Grand potential of free fermions on a two-dimensional net with coordination 3 and 4 at T = 1/2

The infinite net has sites A, B, C and D in each cell (r₁,r₂). The bonds are A–B, A–C, A–D(0,−1), B–C, B–C(−1,0), B–D, C–D and their translates, where a bare letter means cell 0. Spinless fermions hop with the one-particle matrix h, whose elements are −1 on every bond, at zero chemical potential. With Boltzmann's constant 1, bound W = −T ln 2 − Ω, where Ω is the grand potential per site.

Bounds are rounded outwards (lower ones down, upper ones up), and the gaps between them come from the printed numbers.

Over h's eigenvalues ε, Ω = ⟨ε⟩/2 − T⟨ln 2cosh(ε/2T)⟩. So W is the mean of g(x) = (1/2) ln cosh(√x) over the spectrum of x = h². As a sum of T ln(1 + x/ν²) over Matsubara frequencies ν, g has derivatives of alternating sign. The largest absolute row sum of h is 4, so x ≤ 16.

Summing the squares in a row of hᵏ gives the diagonal of h²ᵏ.
At A and D, h²: 3×1² = 3; h⁴: 3² + 2² + 6×1² = 19; h⁶: 2×7² + 5² + 4×2² + 12×1² = 151; h⁸: 19² + 16² + 2×12² + 2×10² + 2×9² + 4² + 2×3² + 11×2² + 10×1² = 1355.
At B and C, h²: 4×1² = 4; h⁴: 4² + 2² + 8×1² = 28; h⁶: 4×7² + 4² + 2×2² + 14×1² = 234; h⁸: 28² + 20² + 2×12² + 4×10² + 2×9² + 8² + 4² + 2×3² + 9×2² + 12×1² = 2180.

For k = 0, 1, …, the moments mₖ = ⟨xᵏ⟩ begin 1, 7/2, 47/2, 385/2, 3535/2, 34937/2, 362621/2, 3892581/2. The means of (16 − x)xᵏ begin 25/2, 65/2, 367/2, 2625/2, 21623/2, 196371/2.

A Gauss, Radau or Lobatto rule replaces the spectrum by a few weighted nodes with the same moments up to order K, fixing none, one or both ends of x's range as nodes. The others are the roots of a polynomial that is orthogonal under the weight which vanishes at those ends. The rule integrates a Hermite interpolant of g, whose remainder has one sign, so rules with a node at 0 give lower bounds and the others upper bounds.
K = 1: Lobatto gives (25/32) g(0) + (7/32) g(16), so W ≥ 0.361.
   Gauss gives g(7/2), so W ≤ 0.601.
K = 2: Radau gives (45/94) g(0) + (49/94) g(47/7), so W ≥ 0.496.
   Radau gives (125/134) g(13/5) + (9/134) g(16) ≈ 0.4470 + 0.1111, so W ≤ 0.559.
K = 3: Lobatto gives 0.4215 g(0) + 0.5559 g(367/65) + 0.02257 g(16) ≈ 0 + 0.470 + 0.037, so W ≥ 0.507.
   Gauss, from the roots of 5x² − 49x + 54, gives 0.6926 g((49 − √1321)/10) + 0.3074 g((49 + √1321)/10) ≈ 0.1842 + 0.3429, so W ≤ 0.528.
K = 4: Radau, from the roots of 243x² − 3325x + 8960, gives 0.3385 g(0) + 0.49345 g(3.6896) + 0.1680 g(9.993) ≈ 0 + 0.3081 + 0.2075, so W ≥ 0.5156.
   Radau, from the roots of 2475x² − 20885x + 17968, gives 0.6233 g(0.9724) + 0.36713 g(7.4660) + 0.009556 g(16) ≈ 0.13190 + 0.37511 + 0.01580, so W ≤ 0.5229.
K = 5: Lobatto, from the roots of 4492x² − 55265x + 130627, gives 0.3163 g(0) + 0.465378 g(3.19161) + 0.2147 g(9.111) + 0.003655 g(16) ≈ 0 + 0.26085 + 0.24988 + 0.00604, so W ≥ 0.5167.
   Gauss, from the roots of 3033x³ − 50085x² + 195958x − 92708, gives 0.4952 g(0.5471) + 0.395235 g(5.18020) + 0.10956 g(10.786) ≈ 0.06233 + 0.31487 + 0.14201, so W ≤ 0.5193.
K = 6: Radau, from the roots of 13244x³ − 258927x² + 1406069x − 1887984, gives 0.2659 g(0) + 0.356802 g(2.01062) + 0.295921 g(6.31810) + 0.0813548 g(11.2218) ≈ 0 + 0.139478 + 0.270320 + 0.108120, so W ≥ 0.51791.
   Radau, from the roots of 2644028x³ − 40793935x² + 146627173x − 59998624, gives 0.46811 g(0.46837) + 0.39471 g(4.7408) + 0.1358644 g(10.21950) + 0.001315 g(16) ≈ 0.051002 + 0.295432 + 0.170192 + 0.002174, so W ≤ 0.51880.

Gaps are relative to the last row's midpoint, W ≈ 0.518, and some odd K are skipped.
K | W ≥ | W ≤ | gap/W
6 | 0.51791 | 0.51880 | 0.17%
7 | 0.51808 | 0.51844 | 0.069%
8 | 0.51824 | 0.51838 | 0.027%
10 | 0.518288 | 0.518309 | 0.0041%
12 | 0.5182941 | 0.5182971 | 0.00058%
14 | 0.51829511 | 0.51829555 | 8.5×10⁻⁵%
These rules and 20 exact moments took 0.1 s. The high-temperature series begins 7/8 − 47/48 + 77/36 − 1717/288 ≈ −3.927, with growing terms. At K = 8, knowing only x ≤ 32 gives W ≤ 0.51841, and having no ceiling W ≤ 0.51844, which multiply the gap by 1.2 and 1.4.

Now reverse the hopping's sign on the A–B and A–D(0,−1) bonds.
At A and D, h²: 3×1² = 3; h⁴: 3² + 6×1² = 15; h⁶: 3×5² + 2² + 12×1² = 91.
At B and C, h²: 4×1² = 4; h⁴: 4² + 8×1² = 24; h⁶: 2×7² + 2×5² + 14×1² = 162.
The moments become 1, 7/2, 39/2, 253/2, 1743/2, 12417/2, …, first differing at m₂. With the same K for both models, it takes K = 3 to prove that this lowers Ω, by W ≥ 0.533 against the old bound, W ≤ 0.528.